Raising a lower bound a few operators at a time: one C–N π bond and one lone pair of cyanogen

Cyanogen (C₂N₂, SMILES N#CC#N, with its heavy atoms numbered from the left). Bond lengths in Å: N1–C2 1.15. We keep 4 electrons in 5 localized RHF/6-31G* orbitals, and freeze the other 22. Filled in the mean field: 1 = sp(N1), 2 = π(N1–C2). Empty: 3 = π*(N1–C2), 4 = outer sp(N1), 5 = outer p(N1). Outer orbitals lie beyond the valence shells.

Let a_p and b_p remove an up and a down electron from orbital p, and E_pq = a_p†a_q + b_p†b_q. Then H = Σ h_pq E_pq + ½ Σ (pq|rs) (E_pq E_rs − δ_qr E_ps) is defined by these rounded integrals, with h_pq = h_qp and (pq|rs) = (qp|rs) = (rs|pq). Any others are set to zero. That can drop small repulsion integrals, apart from their mean field, which we add to h. With that and the rounding, this H is only a model of the active space. Energies are in millihartree.
h11 = −2363, h22 = −1988, h33 = −1603, h44 = −950, h55 = −889, h14 = 354, h23 = −319, h25 = 256, h35 = 173
(11|11) = 771, (11|22) = 475, (11|33) = 511, (11|44) = 625, (11|55) = 501, (22|22) = 527, (22|33) = 531, (22|44) = 406, (22|55) = 440, (33|33) = 562, (33|44) = 430, (33|55) = 447, (44|44) = 548, (44|55) = 445, (55|55) = 458
(12|12) = 37, (13|13) = 60, (14|14) = 135, (15|15) = 22, (23|23) = 153, (24|24) = 13, (25|25) = 62, (34|34) = 19, (35|35) = 71, (45|45) = 59
(11|14) = −192, (11|23) = 168, (11|25) = −89, (11|35) = −110, (22|14) = −85, (22|23) = 27, (22|25) = −85, (22|35) = −54, (33|14) = −107, (33|23) = 26, (33|25) = −103, (33|35) = −62, (44|14) = −129, (44|23) = 128, (44|25) = −61, (44|35) = −80, (55|14) = −85, (55|23) = 100, (55|25) = −57, (55|35) = −70
(12|13) = 44, (12|15) = −7, (12|24) = −8, (12|34) = −16, (12|45) = 38, (13|15) = −9, (13|24) = −13, (13|34) = −19, (13|45) = 49, (14|23) = −67, (14|25) = 58, (14|35) = 70, (15|24) = 16, (15|34) = 19, (15|45) = 4, (23|25) = −26, (23|35) = −79, (24|34) = 14, (25|35) = 47, (34|45) = −8

E₀ is the lowest energy of this finite-basis H for 4 electrons with total spin 0. ⟨H⟩ is linear in the moments γ_pq = ⟨E_pq⟩ and Γ(pq|rs) = ⟨E_pq E_rs⟩ − δ_qr γ_ps, the spin-free one- and two-electron reduced density matrices (RDMs). As H is real, we can take the state to be real, with γ_pq = γ_qp and Γ(pq|rs) = Γ(rs|pq) = Γ(qp|sr). Minimizing ⟨H⟩ over all values of the moments that meet a chosen set of necessary conditions is a semidefinite program, and gives a lower bound (the variational 2-RDM method, or bootstrap).

Our operators are the excitations E_pq, the triplet excitations M_pq = √6 b_p†a_q, the singlet pairs S_pq = b_q a_p + b_p a_q, the triplet pairs T_pq = √6 a_q a_p, the hole pairs S† and T†, and c_p = √2 a_p and c†. The square roots only clear fractions. Averaging a state over all directions of its spin leaves γ and Γ unchanged, so we always do so, for trial states too. Then γ and Γ determine the averages of our operators' products. Normal ordering gives
⟨E_pq†E_rs⟩ = δ_pr γ_qs + Γ(qp|rs)
⟨M_pq†M_rs⟩ = 3δ_pr γ_qs − Γ(qp|rs) − 2Γ(qs|rp)
⟨S_pq†S_rs⟩ = Γ(pr|qs) + Γ(ps|qr)
⟨T_pq†T_rs⟩ = Γ(pr|qs) − Γ(ps|qr)
For holes, add 2δ_pq w_rs + 2δ_rs w_pq − δ_ps w_rq − δ_rq w_ps to each Γ(pq|rs), where w = δ − γ.

The N-representability conditions that we impose are:
- Sum rules, two for the number of electrons and one for the total spin: Σ γ_pp = 4, Σ_r Γ(pq|rr) = 3γ_pq and Σ_r Γ(pr|rq) = 0.
- Box bounds: 0 ≤ γ_pp ≤ 2, 0 ≤ Γ(pp|qq) ≤ 4, and any other γ is within ±1 and Γ within ±2.
- ⟨A†A⟩ ≥ 0 for each single operator A above.
- The square O†O has ⟨O†O⟩ ≥ 0 for every real combination O of the operators in a chosen basis, so that their moment matrix ⟨A†B⟩ is positive semidefinite. It has a block for each type of operator, and the constant 1 counts as type E. Complete blocks give the P (S, T), Q (S†, T†) and G (E, M) conditions.

This H is small enough to diagonalize, so we do that first. To make a trial state, we take the main kets of the exact lowest state, and optimize and round their amplitudes. This trial state, which we don't normalize, gives an upper bound. In its kets, pq creates the singlet pair a_p†b_q† + a_q†b_p†, and pp creates a_p†b_p†.
ψ = 500|11 22⟩ − 78|11 33⟩ − 27|22 44⟩ − 20|22 33⟩ + 16|14 23⟩ − 10|11 55⟩ − 7|14 25⟩ − 6|11 25⟩ + 6|13 24⟩ + 5|33 44⟩ + 4|12 45⟩ − 4|22 55⟩ + 3|14 22⟩ + 3|22 35⟩ + 2|11 35⟩ − 2|14 33⟩ + 2|14 35⟩
Its energy is U ≈ −5624.001, and its correlation energy, counted from its first ket, is 46. The orbitals hold 1.99, 1.95, 0.05, 0.01 and 0.00 electrons. By the gap we mean U minus the lower bound, and by a gain or loss a rise or fall of the lower bound. We also solve with complete blocks beforehand, and use that bound and E₀ to judge our progress and decide when to stop.

We start from 31 operators, and add 21 by a quick search that, after each solve, takes the candidate with the highest estimated gain per operator. That gives this basis:
Complete blocks: c, c†
Block E: 1, E11, E14, E22, E23, E25, E32, E33, E35, E41, E44, E55
Block M: M11, M14, M22, M23, M25, M32, M33, M35, M44, M52, M53, M55
Block S: all but S12, S13, S15, S24, S34 and S45
Block S†: S11†, S22†, S33†, S44†, S55†
Block T: T14, T23, T25, T35
The bound is then −5657.2.

At each step we look for single operators or small groups that would rule out the current minimizer, and shortlist them, mainly by cheap estimates that use ψ. We try each candidate by solving again, and keep the one that raises the bound most per operator. Those that we show or work through are picked afterwards: the winner, and a sample that favours large gains and violations. Choices are made before rounding, and ties or very near ties are broken arbitrarily. Gains, losses and computed bounds follow from the rounded gaps, so a very small gain or loss shows as zero. Moments, matrix entries, weights and other diagnostics are each rounded from unrounded values, so they can disagree in the last digits, or show as zero when small. Numbers are computed in floating point unless they are called proved. Proved bounds are rounded outwards, and the windows between them come from the printed numbers, as do percentages. By the minimizer we mean the optimal moments, taken near their analytic centre if they aren't unique.

The dual solution is a certificate: it writes ⟨H⟩ as the bound plus nonnegative terms, such as weighted squares. A term's slack is its value in ψ, so the slacks add up to the gap and show where the bound, or ψ, falls short. In a tight certificate, an operator's square can therefore have a large weight only if the operator nearly annihilates ψ. A certificate's split into squares isn't unique, so squares that we quote in different places can come from different splits. If a square averages to −v at the minimizer, forcing it up to zero should raise the bound by about kv²/2, where k is its stiffness. A new operator often gains more than that, since it allows other squares too. One extra solve gives the stiffness of every square: 1/k = gᵀ(∇²Φ)⁻¹g, where g is the gradient of that average with respect to the independent moments, and Φ = −μ Σ log det is the interior-point solver's barrier, summed over the blocks and scalar inequalities, at the central path's point with μ = gap/200.

Step 1. The gap is 33.2. We try 22 candidates, and show 10.
(a) The minimizer has Γ(14|35) = −0.15 (0.00 in ψ; coefficient 140 in ⟨H⟩, counting every term with this moment), γ33 = 0.07, γ44 = 0.02, Γ(14|41) = 0.00 and Γ(35|53) = 0.00. For O = E14 + 0.8 E53,
⟨O†O⟩ = [γ44 + Γ(14|41)] + 0.64[γ33 + Γ(35|53)] + 1.6Γ(14|35) = 0.020 + 0.045 − 0.240 = −0.175, against 0.044 in ψ.
Adding E53 would give the enlarged matrix the lowest eigenvalue −0.12, whose eigenvector's square has stiffness 630, which suggests a gain of 4.5. It gains 7.0.
(b) The minimizer has Γ(12|13) = −0.15 (0.00 in ψ; coefficient 88 in ⟨H⟩), γ11 = 1.97, γ22 = 1.92, Γ(11|11) = 1.96, Γ(22|33) = 0.02 and Γ(23|32) = 0.00. For O = S11† + S23†,
⟨O†O⟩ = [4 − 4γ11 + 2Γ(11|11)] + [2 − γ22 − γ33 + Γ(22|33) + Γ(23|32)] + 4Γ(12|13) = 0.04 + 0.03 − 0.60 = −0.53, against 0.027 in ψ.
Adding S23† would give eigenvalue −0.29 and stiffness 200, so we expect 8.4. It gains 6.6.
(c) The minimizer has Γ(11|22) = 3.83, Γ(11|33) = 0.11, Γ(12|21) = −1.92 and Γ(13|31) = −0.05. For O = M13 − 0.9 M21,
⟨O†O⟩ = [3γ33 − 2Γ(11|33) − Γ(13|31)] + 0.81[3γ11 − 2Γ(11|22) − Γ(12|21)] + 5.4Γ(12|13) = 0.04 + 0.14 − 0.81 = −0.63, against 0.14 in ψ.
Adding M13 and M21 would give eigenvalue −0.36 and stiffness 79, so we expect 5.1. They gain 4.4, though neither helps alone.
Gains from other candidates: E13, E15 and E21 → 6.0; E15 and E43 → 0.8; E52 → 4.3; M13, M15 and M21 → 6.2; M15 and M21 → 0.9; M41 → 4.6; S12, S13 and S45 → 5.9.
We keep E53, which moves an electron from π*(N1–C2) to outer p(N1). Since E53 takes an electron from the nearly empty π*(N1–C2), it nearly annihilates ψ, and its square averages to only 0.054 there. The new certificate has E53 in the square of E14 − 0.14 E33 + 0.12 E53 + 0.49 + …, with weight 389, and its cross terms with E53 supply 95 of the coefficient 140 of Γ(14|35) in ⟨H⟩.

Step 2. The gap is 26.20. We try 22 candidates, and show 8.
The off-diagonal moments that lower the minimizer's energy most, relative to ψ, are Γ(12|13) = −0.15 (0.00 in ψ; coefficient 88 in ⟨H⟩), Γ(14|25) = −0.18 (−0.07 in ψ; coefficient 116 in ⟨H⟩), γ23 = 0.019 (0.000 in ψ; coefficient −638 in ⟨H⟩) and Γ(14|14) = −0.15 (−0.11 in ψ; coefficient 135 in ⟨H⟩).
The minimizer has Γ(15|24) = −0.11 (0.01 in ψ; coefficient 32 in ⟨H⟩) and Γ(14|25) = −0.18 (−0.07 in ψ; coefficient 116 in ⟨H⟩). For A = M25, B = M14, C = M41 and D = M52,
⟨A†A⟩ = 3γ55 − 2Γ(22|55) − Γ(25|52) = 0.016
⟨A†B⟩ = −2Γ(12|54) − Γ(14|52) = 0.024, ⟨B†B⟩ = 3γ44 − 2Γ(11|44) − Γ(14|41) = 0.050
⟨A†C⟩ = −Γ(14|25) − 2Γ(15|24) = 0.39, ⟨B†C⟩ = −3Γ(14|14) = 0.45, ⟨C†C⟩ = 3γ11 − 2Γ(11|44) − Γ(14|41) = 5.91
⟨A†D⟩ = −3Γ(25|25) = 0.29, ⟨B†D⟩ = −Γ(14|25) − 2Γ(15|24) = 0.39, ⟨C†D⟩ = −2Γ(12|54) − Γ(14|52) = 0.02, ⟨D†D⟩ = 3γ22 − 2Γ(22|55) − Γ(25|52) = 5.77
So O = A + 0.8B − 0.1C − 0.1D has ⟨O†O⟩ = −0.067, against 0.047 in ψ.
Adding M41 would give eigenvalue −0.076 and stiffness 1500, so we expect 4.3. It gains 5.63.
Other candidates:
add | lowest eigenvector of the enlarged matrix | eigenvalue −v | eigenvector's square in ψ | k | kv²/2 | gain
E21, E34 | 0.8 E34 − 0.5 E21 | −0.022 | 0.0072 | 2200 | 0.53 | 0.18
E52 | 0.9 E14 + 0.5 E25 + 0.1 E41 + 0.1 E52 + … | −0.020 | 0.012 | 19000 | 3.8 | 5.62
M13, M21 | 0.8 M13 − 0.6 M21 | −0.35 | 0.072 | 97 | 5.9 | 5.32
M15, M21 | 0.8 M15 + 0.6 M21 | −0.12 | 0.052 | 56 | 0.40 | 0.49
S12, S34, S45 | 0.7 S45 − 0.6 S34 + 0.2 S12 | −0.069 | 0.037 | 1800 | 4.3 | 6.27
S23† | 0.7 S11† + 0.7 S23† + 0.05 S33† + 0.05 S44† + … | −0.28 | 0.006 | 240 | 9.4 | 7.86
T15, T24 | 0.7 T15 + 0.7 T24 | −0.026 | 0.0055 | 1700 | 0.57 | 0.30
We keep S23†, which puts a singlet pair into π(N1–C2) and π*(N1–C2). Since S23† puts an electron into the nearly full π(N1–C2), it nearly annihilates ψ, and its square averages to only 0.0078 there. The new certificate has S23† in the square of S11† − 0.77 S22† + 0.48 S23† + 0.07 S44† + …, with weight 49, and its cross terms with S23† supply 6.7 of the coefficient 28 of Γ(24|34) in ⟨H⟩.

Step 3. The gap is 18.34. We try 22 candidates, and show 10.
Slack in each block or other part of the certificate, leaving out any that rounds to zero: single operators 0.1, E 6.2, M 7.9, S 2.5, S† 0.8, T 0.8.
(a) The minimizer has Γ(15|24) = −0.10 (0.01 in ψ; coefficient 32 in ⟨H⟩) and Γ(14|25) = −0.18 (−0.07 in ψ; coefficient 116 in ⟨H⟩). For A = M25, B = M41 and C = M52,
⟨A†A⟩ = 3γ55 − 2Γ(22|55) − Γ(25|52) = 0.015
⟨A†B⟩ = −Γ(14|25) − 2Γ(15|24) = 0.38, ⟨B†B⟩ = 3γ11 − 2Γ(11|44) − Γ(14|41) = 5.93
⟨A†C⟩ = −3Γ(25|25) = 0.26, ⟨B†C⟩ = −2Γ(12|54) − Γ(14|52) = 0.02, ⟨C†C⟩ = 3γ22 − 2Γ(22|55) − Γ(25|52) = 5.79
So O = A − 0.06B − 0.04C has ⟨O†O⟩ = −0.021, against 0.019 in ψ.
Adding M41 would give eigenvalue −0.071 and stiffness 1200, so we expect 3.0. It gains 4.22.
(b) The minimizer has Γ(14|25) = −0.18 (−0.07 in ψ; coefficient 116 in ⟨H⟩) and Γ(14|14) = −0.16 (−0.11 in ψ; coefficient 135 in ⟨H⟩). For A = E14, B = E41, C = E52 and D = E32,
⟨A†A⟩ = γ44 + Γ(14|41) = 0.020
⟨A†B⟩ = Γ(14|14) = −0.157, ⟨B†B⟩ = γ11 + Γ(14|41) = 1.98
⟨A†C⟩ = Γ(14|25) = −0.177, ⟨B†C⟩ = Γ(14|52) = 0.02, ⟨C†C⟩ = γ22 + Γ(25|52) = 1.94
⟨A†D⟩ = Γ(14|23) = 0.115, ⟨B†D⟩ = Γ(14|32) = −0.03, ⟨C†D⟩ = Γ(23|52) = 0.00, ⟨D†D⟩ = γ22 + Γ(23|32) = 1.94
So O = A + 0.1B + 0.1C − 0.06D has ⟨O†O⟩ = −0.014, against 0.013 in ψ.
Adding E52 would give eigenvalue −0.019 and stiffness 19000, so we expect 3.4. It gains 5.21.
Gains from other candidates: E12 and E43 → 0.83; M12 and M21 → 0.02; M12 and M24 → 0.21; S12 and S34 → 0.53; S12, S34 and S45 → 7.05; S14† → 0.27; T13, T15 and T24 → 0.86; T13† and T24† → 0.03.
We keep E52, which moves an electron from π(N1–C2) to outer p(N1).

Step 4. The gap is 13.13. We try 20 candidates, and show 6.
Slack by part: single operators 0.1, E 2.2, M 7.7, S 1.7, S† 0.6, T 0.8.
Off the diagonal, the energy is lowered most by Γ(14|14) = −0.15 (−0.11 in ψ; coefficient 135 in ⟨H⟩), γ14 = 0.005 (0.013 in ψ; coefficient 708 in ⟨H⟩), γ23 = 0.008 (0.000 in ψ; coefficient −638 in ⟨H⟩) and Γ(15|24) = −0.15 (0.01 in ψ; coefficient 32 in ⟨H⟩).
The minimizer has Γ(13|24) = 0.13 (−0.02 in ψ; coefficient −26 in ⟨H⟩), Γ(34|43) = −0.015 (0.000 in ψ; coefficient 19 in ⟨H⟩), Γ(11|22) = 3.87, Γ(12|21) = −1.94, Γ(14|23) = 0.12 and Γ(33|44) = 0.028. For O = S34 − 0.1 S12,
⟨O†O⟩ = [Γ(33|44) + Γ(34|43)] + 0.01[Γ(11|22) + Γ(12|21)] − 0.2[Γ(13|24) + Γ(14|23)] = 0.0130 + 0.0193 − 0.0500 = −0.0177, against 0.0062 in ψ.
Adding S12 and S34 would give eigenvalue −0.020 and stiffness 2200, so we expect 0.44. They gain 0.52, though neither helps alone.
Other candidates:
add | eigenvector | −v | in ψ | k | kv²/2 | gain
E12, E43 | 0.8 E12 − 0.6 E43 | −0.028 | 0.010 | 2800 | 1.1 | 0.78
M41 | 0.7 M14 + 0.6 M25 − 0.4 M23 − 0.1 M41 + … | −0.073 | 0.047 | 1300 | 3.5 | 4.23
S12, S34, S45 | 0.7 S45 − 0.6 S34 + 0.2 S12 | −0.053 | 0.028 | 3200 | 4.5 | 6.03
S14† | 0.7 S22† − 0.7 S14† + 0.1 S33† + … | −0.13 | 0.006 | 97 | 0.82 | 0.47
T13, T15, T24 | 0.8 T24 + 0.4 T15 − 0.4 T13 | −0.036 | 0.012 | 980 | 0.64 | 0.61
We keep M41, which moves an electron from sp(N1) to outer sp(N1) and flips its spin. To see why M14 and M41 go together, note that M14|22 44⟩ = −M41|11 22⟩. These kets have amplitudes −27 and 500 in ψ, so they cancel in M14 − 0.054 M41. Its square averages to 0.0012 in ψ, against 0.019 for M14 alone. The new certificate has M41 in the square of M14 + 0.5 M25 + 0.24 M11 − 0.07 M41 + …, with weight 97, and its cross terms with M41 supply 42 of the coefficient 135 of Γ(14|14) in ⟨H⟩.

Step 5. The gap is 8.90. We try 19 candidates, and show 6.
Off the diagonal, the energy is lowered most by γ25 = −0.032 (−0.023 in ψ; coefficient 512 in ⟨H⟩), γ23 = 0.007 (0.000 in ψ; coefficient −638 in ⟨H⟩) and Γ(14|23) = 0.129 (0.101 in ψ; coefficient −134 in ⟨H⟩).
The minimizer has Γ(13|24) = 0.09 (−0.02 in ψ; coefficient −26 in ⟨H⟩) and Γ(15|24) = −0.05 (0.01 in ψ; coefficient 32 in ⟨H⟩). For A = S34, B = S45 and C = S12,
⟨A†A⟩ = Γ(33|44) + Γ(34|43) = 0.013
⟨A†B⟩ = Γ(34|45) + Γ(35|44) = −0.003, ⟨B†B⟩ = Γ(44|55) + Γ(45|54) = 0.000
⟨A†C⟩ = Γ(13|24) + Γ(14|23) = 0.22, ⟨B†C⟩ = Γ(14|25) + Γ(15|24) = −0.14, ⟨C†C⟩ = Γ(11|22) + Γ(12|21) = 1.94
So O = A − 0.9B − 0.2C has ⟨O†O⟩ = −0.042, against 0.032 in ψ.
Adding S12, S34 and S45 would give eigenvalue −0.024 and stiffness 4700, so we expect 1.4. They gain 2.53, though none of them helps alone.
Other candidates:
add | eigenvector | −v | in ψ | k | kv²/2 | gain
E12, E24, E43 | 0.8 E12 − 0.5 E24 − 0.4 E43 | −0.056 | 0.0054 | 540 | 0.85 | 1.55
E12, E43 | 0.8 E12 − 0.5 E43 | −0.029 | 0.010 | 3300 | 1.4 | 1.01
E21, E34 | 0.8 E34 − 0.6 E21 | −0.028 | 0.0075 | 3500 | 1.4 | 1.16
S14† | 0.7 S14† − 0.7 S22† − 0.1 S33† + … | −0.093 | 0.0083 | 97 | 0.42 | 0.32
T13†, T15†, T24† | 0.9 T13† − 0.4 T24† − 0.3 T15† | −0.030 | 0.019 | 830 | 0.37 | 0.03
We keep S12, S34 and S45.

Step 6. The gap is 6.37. We try 20 candidates, and show 10.
Slack by part: single operators 0.4, E 1.8, M 1.5, S 2.0, S† 0.3, T 0.4.
(a) The minimizer has Γ(12|42) = 0.074 (0.00 in ψ; coefficient −16 in ⟨H⟩), γ22 = 1.94, γ44 = 0.02, Γ(12|21) = −1.94 and Γ(24|42) = 0.00. For O = E12 − 0.9 E24,
⟨O†O⟩ = [γ22 + Γ(12|21)] + 0.81[γ44 + Γ(24|42)] − 1.8Γ(12|42) = 0.000 + 0.016 − 0.133 = −0.117, against 0.014 in ψ.
Adding E12 and E24 would give eigenvalue −0.065 and stiffness 520, so we expect 1.1. They gain 0.48, though neither helps alone.
(b) The minimizer has Γ(22|44) = 0.001 (0.016 in ψ) and Γ(12|34) = 0.039 (0.018 in ψ; coefficient −32 in ⟨H⟩). For A = S24 and B = S13,
⟨A†A⟩ = Γ(22|44) + Γ(24|42) = 0
⟨A†B⟩ = Γ(12|34) + Γ(14|32) = 0.013, ⟨B†B⟩ = Γ(11|33) + Γ(13|31) = 0.038
So O = A − 0.3B has ⟨O†O⟩ = −0.0044, against 0.012 in ψ.
Adding S13 and S24 would give eigenvalue −0.0046 and stiffness 9600, so we expect 0.10. They gain 0.29, and separately they gain 0.14 and 0.03.
(c) The minimizer has γ11 = 1.98, γ22 = 1.942, Γ(11|44) = 0.00, Γ(14|41) = 0.00 and Γ(22|22) = 1.94. For O = S14† − 0.7 S22†,
⟨O†O⟩ = [2 − γ11 − γ44 + Γ(11|44) + Γ(14|41)] + 0.49[4 − 4γ22 + 2Γ(22|22)] − 2.8Γ(12|42) = 0.000 + 0.055 − 0.207 = −0.152, against 0.058 in ψ.
Adding S14† would give eigenvalue −0.13 and stiffness 140, so we expect 1.2. It gains 0.62.
Gains from other candidates: E12 and E43 → 0.61; M12 and M21 → 0.39; M12 and M24 → 0.55; S13, S15 and S24 → 0.49; T13, T15 and T24 → 0.92; T13 and T24 → 0.37; T13† and T24† → 0.20.
We keep S14†, which puts a singlet pair into sp(N1) and outer sp(N1). The new certificate has S14† in the square of S11† − 0.26 S14† + 0.17 S23† + 0.11 S22† + …, with weight 109, and its cross terms with S14† supply −12 of the coefficient −16 of Γ(12|42) in ⟨H⟩.

Step 7. The gap is 5.75. We try 21 candidates, and show 12.
(a) The minimizer has Γ(12|34) = 0.039 (0.018 in ψ; coefficient −32 in ⟨H⟩), Γ(22|44) = 0.001 (0.016 in ψ), Γ(24|42) = −0.001 (−0.010 in ψ; coefficient 13 in ⟨H⟩), Γ(11|33) = 0.08, Γ(13|31) = −0.04 and Γ(14|32) = −0.025. For O = T24 − 0.4 T13,
⟨O†O⟩ = [Γ(22|44) − Γ(24|42)] + 0.16[Γ(11|33) − Γ(13|31)] − 0.8[Γ(12|34) − Γ(14|32)] = 0.002 + 0.019 − 0.051 = −0.030, against 0.018 in ψ.
Adding T13 and T24 would give eigenvalue −0.025 and stiffness 1800, so we expect 0.56. They gain 0.45, though neither helps alone.
(b) The minimizer has Γ(12|34) = 0.039 (0.018 in ψ; coefficient −32 in ⟨H⟩) and Γ(11|33) = 0.084 (0.097 in ψ). For A = T13†, B = T24† and C = T15†,
⟨A†A⟩ = 6 − 3γ11 − 3γ33 + Γ(11|33) − Γ(13|31) = 0.009
⟨A†B⟩ = Γ(12|34) − Γ(14|32) = 0.064, ⟨B†B⟩ = 6 − 3γ22 − 3γ44 + Γ(22|44) − Γ(24|42) = 0.13
⟨A†C⟩ = −3γ35 + Γ(11|35) − Γ(13|51) = 0.011, ⟨B†C⟩ = Γ(12|54) − Γ(14|52) = −0.02, ⟨C†C⟩ = 6 − 3γ11 − 3γ55 + Γ(11|55) − Γ(15|51) = 0.04
So O = A − 0.4B − 0.3C has ⟨O†O⟩ = −0.029, against 0.020 in ψ.
Adding T13†, T15† and T24† would give eigenvalue −0.022 and stiffness 1800, so we expect 0.44. They gain 0.39.
(c) The minimizer has Γ(34|43) = −0.010 (0.000 in ψ; coefficient 19 in ⟨H⟩), γ11 = 1.98, γ44 = 0.015 and Γ(12|21) = −1.94. For O = E34 − 0.6 E21,
⟨O†O⟩ = [γ44 + Γ(34|43)] + 0.36[γ11 + Γ(12|21)] − 1.2Γ(12|34) = 0.005 + 0.014 − 0.047 = −0.028, against 0.0085 in ψ.
Adding E21 and E34 would give eigenvalue −0.019 and stiffness 5200, so we expect 0.94. They gain 0.81, though neither helps alone.
Gains from other candidates: E12, E21 and E34 → 0.99; E12, E21 and E43 → 1.07; E12 and E43 → 0.76; E12 and E45 → 0.25; M12 and M21 → 0.51; S13 → 0.14; S25† → 0.04; T13, T15 and T24 → 1.10; T13† and T24† → 0.27.
We keep E21 and E34. The new certificate has E21 in the square of E34 − 0.5 E21, with weight 60.

Step 8. The gap is 4.94. We try 22 candidates, and show 11.
(a) The minimizer has Γ(15|34) = −0.006 (0.001 in ψ; coefficient 38 in ⟨H⟩) and Γ(15|24) = −0.013 (0.012 in ψ; coefficient 32 in ⟨H⟩). For A = S45, B = S13 and C = S12,
⟨A†A⟩ = Γ(44|55) + Γ(45|54) = 0.0051
⟨A†B⟩ = Γ(14|35) + Γ(15|34) = −0.0119, ⟨B†B⟩ = Γ(11|33) + Γ(13|31) = 0.047
⟨A†C⟩ = Γ(14|25) + Γ(15|24) = −0.099, ⟨B†C⟩ = Γ(11|23) + Γ(12|31) = 0.00, ⟨C†C⟩ = Γ(11|22) + Γ(12|21) = 1.94
So O = A + 0.2B + 0.05C has ⟨O†O⟩ = −0.0028, against 0.0022 in ψ.
Adding S13 would give eigenvalue −0.0029 and stiffness 15000, so we expect 0.06. It gains 0.16.
(b) The minimizer has Γ(12|34) = 0.028 (0.018 in ψ; coefficient −32 in ⟨H⟩) and Γ(34|34) = 0.014 (0.004 in ψ; coefficient 19 in ⟨H⟩). For A = E12, B = E34, C = E21 and D = E43,
⟨A†A⟩ = γ22 + Γ(12|21) = 0.013
⟨A†B⟩ = Γ(12|43) = 0.003, ⟨B†B⟩ = γ44 + Γ(34|43) = 0.014
⟨A†C⟩ = Γ(12|12) = 0.019, ⟨B†C⟩ = Γ(12|34) = 0.028, ⟨C†C⟩ = γ11 + Γ(12|21) = 0.057
⟨A†D⟩ = Γ(12|34) = 0.028, ⟨B†D⟩ = Γ(34|34) = 0.014, ⟨C†D⟩ = Γ(12|43) = 0.003, ⟨D†D⟩ = γ33 + Γ(34|43) = 0.057
So O = A + 0.8B − 0.6C − 0.6D has ⟨O†O⟩ = −0.027, against 0.011 in ψ.
Adding E12 and E43 would give eigenvalue −0.012 and stiffness 9300, so we expect 0.67. They gain 0.63, and separately they gain 0.18 and 0.12.
Gains from other candidates: E12 → 0.18; E12 and E45 → 0.43; E15 → 0.04; E54 → 0.05; S15 → 0.07; S25† → 0.05; S35† → 0.16; T12, T15 and T24 → 0.13; T13, T15 and T24 → 0.30.
We keep E12 and E43.

Step 9. The gap is 4.31. We try 22 candidates, and show 9.
Slack by part: single operators 0.20, E 1.56, M 1.15, S 0.99, S† 0.16, T 0.25.
Off the diagonal, the energy is lowered most by γ25 = −0.030 (−0.023 in ψ; coefficient 512 in ⟨H⟩), γ23 = 0.005 (0.000 in ψ; coefficient −638 in ⟨H⟩) and Γ(14|25) = −0.089 (−0.070 in ψ; coefficient 116 in ⟨H⟩).
add | eigenvector | −v | in ψ | k | kv²/2 | gain
E13, E24, E31 | 0.8 E13 − 0.5 E24 + 0.1 E12 − 0.04 E43 + … | −0.0066 | 0.00064 | 23000 | 0.50 | 0.45
E15 | 0.8 E15 + 0.4 E34 − 0.4 E21 + 0.2 E12 + … | −0.0040 | 0.0033 | 1700 | 0.01 | 0.02
E45 | 0.7 E12 + 0.6 E45 + 0.3 E34 − 0.2 E43 + … | −0.0032 | 0.0015 | 53000 | 0.27 | 0.41
S13 | S45 − 0.2 S34 + 0.2 S13 + 0.06 S12 | −0.0020 | 0.0025 | 24000 | 0.05 | 0.13
S15 | 0.9 S15 + 0.4 S34 + 0.03 S45 + … | −0.00059 | 0.00072 | 79000 | 0.01 | 0.07
S25† | 0.9 S11† − 0.4 S25† − 0.1 S14† + 0.08 S22† + … | −0.010 | 0.0074 | 350 | 0.02 | 0.06
S35† | 0.9 S11† + 0.3 S23† − 0.2 S14† − 0.03 S35† + … | −0.0015 | 0.0012 | 54000 | 0.06 | 0.14
T13, T15, T24 | 0.8 T15 + 0.6 T24 − 0.2 T13 | −0.0039 | 0.0020 | 11000 | 0.08 | 0.13
T34, T45 | 0.8 T34 − 0.6 T45 | −0.0020 | 0.00064 | 7400 | 0.01 | 0.02
We keep E45, which moves an electron from outer p(N1) to outer sp(N1).

Step 10. The gap is 3.90. We try 19 candidates, and show 10.
Terms with most slack, taking at most one from each block: the square of M11 + 0.57 M35 − 0.4 M23 + 0.31 M44 + … with weight 64 has 0.7; the square of E14 − 0.63 E23 + 0.6 E25 + 0.4 + … with weight 257 has 0.7.
add | eigenvector | −v | in ψ | k | kv²/2 | gain
E13 | 0.6 E13 + 0.5 E12 + 0.4 E45 + 0.3 E34 + … | −0.0010 | 0.0020 | 16000 | 0.01 | 0.02
E13, E15, E24, E31 | 0.6 E13 − 0.6 E15 − 0.5 E24 + 0.1 E21 + … | −0.0083 | 0.0020 | 18000 | 0.62 | 1.36
E13, E24, E31 | 0.8 E13 − 0.5 E24 + 0.2 E12 + 0.07 E45 + … | −0.0063 | 0.00068 | 24000 | 0.48 | 0.67
E15 | 0.9 E15 + 0.4 E34 − 0.3 E21 + 0.07 E43 + … | −0.0047 | 0.0035 | 2100 | 0.02 | 0.07
E42 | 0.6 E12 + 0.6 E45 + 0.3 E34 + 0.017 E42 + … | −0.00052 | 0.0011 | 500000 | 0.07 | 0.09
S13 | S45 + 0.2 S13 − 0.2 S34 + 0.06 S12 | −0.0028 | 0.0029 | 18000 | 0.07 | 0.16
S15 | 0.8 S15 + 0.5 S34 − 0.3 S45 − 0.03 S12 | −0.0011 | 0.00078 | 75000 | 0.05 | 0.10
S25† | 0.9 S11† − 0.4 S25† − 0.1 S14† + 0.09 S22† + … | −0.010 | 0.0076 | 360 | 0.02 | 0.07
S35† | 0.9 S11† + 0.3 S23† − 0.2 S14† − 0.03 S35† + … | −0.0018 | 0.0016 | 50000 | 0.08 | 0.15
T34, T45 | 0.8 T45 − 0.6 T34 | −0.0024 | 0.00028 | 6600 | 0.02 | 0.03
We keep E13, E15, E24 and E31. Note that E13|22 33⟩ = E31|11 22⟩. These kets have amplitudes −20 and 500 in ψ, so they cancel in E13 + 0.04 E31. Its square averages to 0.00045 in ψ, against 0.0035 for E13 alone. The new certificate has E31 in the square of E15 − 0.87 E13 + 0.69 E24 − 0.05 E31 + …, with weight 103, and its cross terms with E31 supply −7.1 of the coefficient −26 of Γ(13|24) in ⟨H⟩.

Step 11. The gap is 2.535. We try 16 candidates, and show 8.
Slack by part: single operators 0.05, E 1.62, M 0.30, S 0.28, S† 0.19, T 0.10.
Terms with most slack: the square of E14 − 0.86 E23 + 0.76 E35 + 0.64 E25 + … with weight 204 has 0.5; the square of M25 + 0.72 M14 + 0.56 M33 − 0.4 M11 + … with weight 39 has 0.19; the square of S11† + 0.25 S22† + 0.23 S23† − 0.14 S14† + … with weight 101 has 0.18.
(a) The minimizer has Γ(13|13) = −0.094 (−0.077 in ψ; coefficient 60 in ⟨H⟩) and Γ(13|42) = 0.0021 (0.0007 in ψ; coefficient −26 in ⟨H⟩). For A = E13, B = E24, C = E31 and D = E51,
⟨A†A⟩ = γ33 + Γ(13|31) = 0.00506
⟨A†B⟩ = Γ(13|42) = 0.00214, ⟨B†B⟩ = γ44 + Γ(24|42) = 0.0031
⟨A†C⟩ = Γ(13|13) = −0.0935, ⟨B†C⟩ = Γ(13|24) = −0.024, ⟨C†C⟩ = γ11 + Γ(13|31) = 1.93
⟨A†D⟩ = Γ(13|15) = 0.0290, ⟨B†D⟩ = Γ(15|24) = −0.019, ⟨C†D⟩ = Γ(13|51) = 0.00, ⟨D†D⟩ = γ11 + Γ(15|51) = 1.98
So O = A − 0.4B + 0.04C − 0.02D has ⟨O†O⟩ = −0.00045, against 0.0010 in ψ.
Adding E51 would give eigenvalue −0.0012 and stiffness 200000, so we expect 0.14. It gains 0.186.
(b) The minimizer has Γ(15|24) = −0.019 (0.012 in ψ; coefficient 32 in ⟨H⟩) and Γ(15|34) = −0.003 (0.001 in ψ; coefficient 38 in ⟨H⟩). For A = S45, B = S13 and C = S12,
⟨A†A⟩ = Γ(44|55) + Γ(45|54) = 0.0054
⟨A†B⟩ = Γ(14|35) + Γ(15|34) = −0.0081, ⟨B†B⟩ = Γ(11|33) + Γ(13|31) = 0.045
⟨A†C⟩ = Γ(14|25) + Γ(15|24) = −0.100, ⟨B†C⟩ = Γ(11|23) + Γ(12|31) = 0.001, ⟨C†C⟩ = Γ(11|22) + Γ(12|21) = 1.94
So O = A + 0.2B + 0.05C has ⟨O†O⟩ = −0.0012, against 0.0022 in ψ.
Adding S13 would give eigenvalue −0.0015 and stiffness 55000, so we expect 0.062. It gains 0.109.
Gains from other candidates: E54 → 0.057; M12, M21 and M45 → 0.001; S35† → 0.149; T12, T15 and T24 → 0.082; T15 and T24 → 0.002; T34 and T45 → 0.028.
We keep E51, which moves an electron from sp(N1) to outer p(N1). The new certificate has E51 in the square of E15 + 0.66 E24 − 0.64 E13 + 0.02 E51 + …, with weight 139, and its cross terms with E51 supply 5.6 of the coefficient 22 of Γ(15|15) in ⟨H⟩.

With 18 operators added, the bound is −5626.350 and the gap is 2.349. We stop here to keep the program small.

To judge what completing one block would gain, we can add up kv²/2 over the negative eigenvectors that it would have at the last minimizer:
block | lowest eigenvalue | Σ kv²/2 | gain
E | −0.00088 | 0.11 | 0.196
M | −0.0073 | 0.087 | 0.163
S | −0.0020 | 0.072 | 0.148
S† | −0.0016 | 0.057 | 0.109
T | −0.0037 | 0.19 | 0.415
T† | 0.0056 | 0 | 0.000
Completing every block, which gives all of P, Q and G, would leave a gap of 1.482. Adding the T1 and T2 conditions as well, ⟨O†O + OO†⟩ ≥ 0 for every cubic O, would leave 0.170.

The sum-of-squares certificate for the conditions that we chose, rounded to rational numbers and verified in exact arithmetic, proves E₀ ≥ −5626.350. These are some of its main squares:
weight | operator | slack
547 | E14 + 0.18 E25 − 0.14 E23 + 0.22 + … | 0.32
267 | E25 − 0.39 E23 + 0.27 E35 − 0.37 + … | 0.18
211 | E35 + 0.36 E44 + 0.34 E33 − 0.83 + … | 0.31
146 | E23 + 0.37 E44 + 0.36 E11 − 0.56 + … | 0.27
100 | S11† + 0.28 S22† + 0.22 S23† − 0.13 S14† + … | 0.17
55 | S55 + 0.65 S33 + 0.5 S25 + 0.27 S44 + … | 0.04

With the trial state, we have proved −5626.350 ≤ E₀ ≤ −5624.000, a window of 2.350, or 5.1% of ψ's correlation energy. Our earlier diagonalization gave E₀ ≈ −5624.168, so the lower bound is off by 2.182 and the upper by 0.168.